Both bounds from the moments of r₁₂: masses 5 and 1 with the repulsion 1/(20r)

In the 3D continuum, two particles around a fixed centre have, in scaled units,
H = p₁²/10 + p₂²/2 − 1/r₁ − 1/r₂ + V, with V = 1/(20r₁₂).
Bound the lowest energy E.

Final and intermediate bounds are rounded outwards (lower ones down, upper ones up), with their terms rounded in the safe direction and Δ down. Gaps come from the printed bounds.

1. The bare state. Without V the ground state is φ = exp(−5r₁ − r₂), at −3, and the next level is 3/8 higher. That alone gives E ≥ −3. Convolving the two clouds gives u = r₁₂ the density −(625u/1728 − 625u²/144)e^(−2u) + (625u/1728 + 125u²/144)e^(−10u), so
⟨1/u⟩ = 205/216, ⟨u⟩ = 3323/2160, ⟨u²⟩ = 3.12, ⟨u³⟩ = 28321/3600, ⟨u⁴⟩ = 23.736, ⟨u⁵⟩ ≈ 83.4148.

2. Lower bounds. For any f(u), write ⟨f⟩φ as fφ plus a part orthogonal to φ. A state's overlap with the first is limited by its ⟨V⟩, and with the second by its excitation energy, through Cauchy–Schwarz. So E ≥ −3 + Δ whenever 0 < Δ < 3/8 and ⟨f⟩²/Δ ≥ ⟨f²/V⟩ + Var f/(3/8 − Δ).
f = 1 is Bazley's choice: ⟨1/V⟩ ≤ 30.769 allows Δ = 0.03250, so E ≥ −2.9675.
f = 1 − 0.24u: f² = 1 − 0.48u + 0.0576u², ⟨f⟩ ≥ 0.63077, ⟨f²/V⟩ ≤ 9.8793 and Var f ≤ 0.04339. As 0.63077²/0.03975 ≥ 9.8793 + 0.04339/(3/8 − 0.03975), E ≥ −2.96025.
f = 1 − 0.46u + 0.06u²: f² = 1 − 0.92u + 0.3316u² − 0.0552u³ + 0.0036u⁴, ⟨f⟩ ≥ 0.47952, ⟨f²/V⟩ ≤ 5.3355 and Var f ≤ 0.04050. As 0.47952²/0.04213 ≥ 5.3355 + 0.04050/(3/8 − 0.04213), E ≥ −2.95787.

3. Upper bounds. The trial state g(u)φ lies ⟨0.6g′² + Vg²⟩/⟨g²⟩ above −3.
g = 1: E ≤ −3 + 0.047454 ≤ −2.95254.
g = 1 + 0.04u: g² = 1 + 0.08u + 0.0016u² and g′² = 0.0016, so E ≤ −3 + (0.00096 + 0.051577)/1.1280 ≤ −2.95342.
A quadratic term would gain less than 0.00008 (uncertified).

Result: −2.95787 ≤ E ≤ −2.95342. Relative to the trial energy's rise above step 1, 0.04658, the gaps are 30.2% (constant f), 14.7% (linear f) and 9.6% (quadratic f). A large basis gives −2.95355 (uncertified), 0.00432 above the lower bound and 0.00013 below the upper.